The one-dimensional soft-Coulomb model of [He–Li–H]³⁺

Three electrons on a continuous line repel by w(r) = 1/√(r² + 1), in atomic units. Fixed nuclei of charges 2, 3 and 1 at x = −4, 0 and 4 attract each with v(x) = −2/√((x + 4)² + 1) − 3/√(x² + 1) − 1/√((x − 4)² + 1). E is the lowest quartet, and E′ the second quartet. Nuclear repulsion is not included.

Bounds, including those on v, orbital energies and Onsager's cost, are rounded outwards (lower ones down, upper ones up). Gaps and the percentage recovered come from the printed numbers.

Cutting the line at ±12 with Neumann conditions can only lower E, and v ≥ −0.560 outside. With one, two or three electrons out there, their repulsion dropped and the rest bounded as below, the energy is at least −5.213 − 0.560 = −5.773, −3.089 − 2 × 0.560 = −4.209 or −3 × 0.560 = −1.680. So a lower bound for |x| < 12 holds on the whole line, up to −5.773.

At the nuclei, v(−4) = −2 − 3/√17 − 1/√65 = −2.852, v(0) = −2/√17 − 3 − 1/√17 = −3.728 and v(4) = −2/√65 − 3/√17 − 1 = −1.976. Inside the cuts, orbitals 1 to 6 have energies of at least −3.089, −2.429, −2.133, −1.781, −1.540, −1.246. Dropping w gives E ≥ −3.089 − 2.429 − 2.133 = −7.651.

Onsager: w is positive definite, so the three electrons with countercharges 0.9, 1.3 and 0.4 at −4, 0 and 4 have energy ≥ 0, self-terms included. In place of their repulsion, v becomes −1.1/√((x + 4)² + 1) − 1.7/√(x² + 1) − 0.6/√((x − 4)² + 1), at a cost of ½(3 + 0.9² + 1.3² + 0.4²)w(0) + 1.69w(4) + 0.36w(8) ≤ 3.285. The new levels inside the cuts give E ≥ −1.671 − 1.286 − 1.049 − 3.285 = −7.291, recovering 35% of w's effect (about 1.02).

A preliminary trial state gives E ≤ −6.62. Bazley's inequality w ≥ P[P(w + c)⁻¹P]⁻¹P − c holds for any projection P and shift c > 0. If P keeps the orbital products with energy under the cutoff −6.62 + 3c, all others stay at or above −6.62, and a finite matrix gives the bound. Projected singly, the pairs in the orbitals (1,2,3), even or odd under exchange, would trade means for harmonic means:
pair | number | ⟨w⟩ | 1/⟨1/(w + 0.05)⟩ − 0.05
(1,2) odd | 1 | 0.356 − 0.024 ≈ 0.332 | 0.296
(1,3) odd | 1 | 0.533 − 0.072 ≈ 0.461 | 0.391
(2,3) odd | 1 | 0.416 − 0.100 ≈ 0.316 | 0.263
First order is about −7.651 + 0.332 + 0.461 + 0.316 ≈ −6.542. The cutoff −6.47 keeps seven quartets and gives −6.654. The best trial state's main configurations in the first eight orbitals have these uncertified weights.
orbitals | energy | in that matrix's lowest state | in the best trial state
(1,2,3) | −3.089 − 2.429 − 2.133 = −7.651 | 0.7774 | 0.7511
(1,2,4) | −3.089 − 2.429 − 1.781 = −7.299 | 0.1358 | 0.1460
(1,2,5) | −3.089 − 2.429 − 1.540 = −7.058 | 0.0462 | 0.0543
(1,3,4) | −3.089 − 2.133 − 1.781 = −7.003 | 0.0405 | 0.0450
(2,3,4) | −2.429 − 2.133 − 1.781 = −6.343 | left out | 0.0010
(1,4,5) | −3.089 − 1.781 − 1.540 = −6.410 | left out | 0.0007
(1,3,6) | −3.089 − 2.133 − 1.246 = −6.468 | left out | 0.0003
all others | – | 0.0001 | 0.0016

Rayleigh–Ritz with walls at ±12 gives upper bounds, and gaps are relative to w's effect, 1.02.
c | cutoff | Neumann states | lower | upper | gap | time
0.05 | −6.47 | 7 | −6.654 | −6.623 | 3.0% | 60 ms
0.2 | −6.02 | 17 | −6.638 | −6.626 | 1.2% | 60 ms
0.5 | −5.12 | 52 | −6.6312 | −6.6281 | 0.30% | 70 ms
1 | −3.62 | 194 | −6.62960 | −6.62890 | 0.069% | 0.11 s
2 | −0.62 | 903 | −6.629166 | −6.629077 | 0.0087% | 0.77 s
With fewer states, Neumann cuts at ±6 give −6.662 inside but only −6.718 outside, and walls there give −6.600. Neumann cuts at ±8 give −6.630 inside and −6.154 outside, and walls there give −6.628. Altogether −6.629166 ≤ E ≤ −6.629077.

The same method encloses the other state.
state | bound without w (inside the cuts) | main orbitals and weight | lower | upper | minus E
second quartet | −7.299 | (1,2,4), 57% | −6.411065 | −6.410977 | [0.218012, 0.218189]

Moving the three nuclei gives:
spacings | nuclear repulsion | that plus E | E′ − E
3, 3 | 9w(3) + 2w(6) = 3.1748 | [−4.03952, −4.03920] | [0.36332, 0.36401]
3.5, 3.5 | 9w(3.5) + 2w(7) = 2.7553 | [−4.14218, −4.14193] | [0.28313, 0.28368]
4, 4 | 9w(4) + 2w(8) = 2.4308901 | [−4.198276, −4.198186] | [0.218012, 0.218189]
4.5, 4.5 | 9w(4.5) + 2w(9) = 2.1732 | [−4.23307, −4.23283] | [0.17052, 0.17092]
5.5, 5.5 | 9w(5.5) + 2w(11) = 1.7910 | [−4.28117, −4.28029] | [0.12146, 0.12256]
The total falls at each step outwards.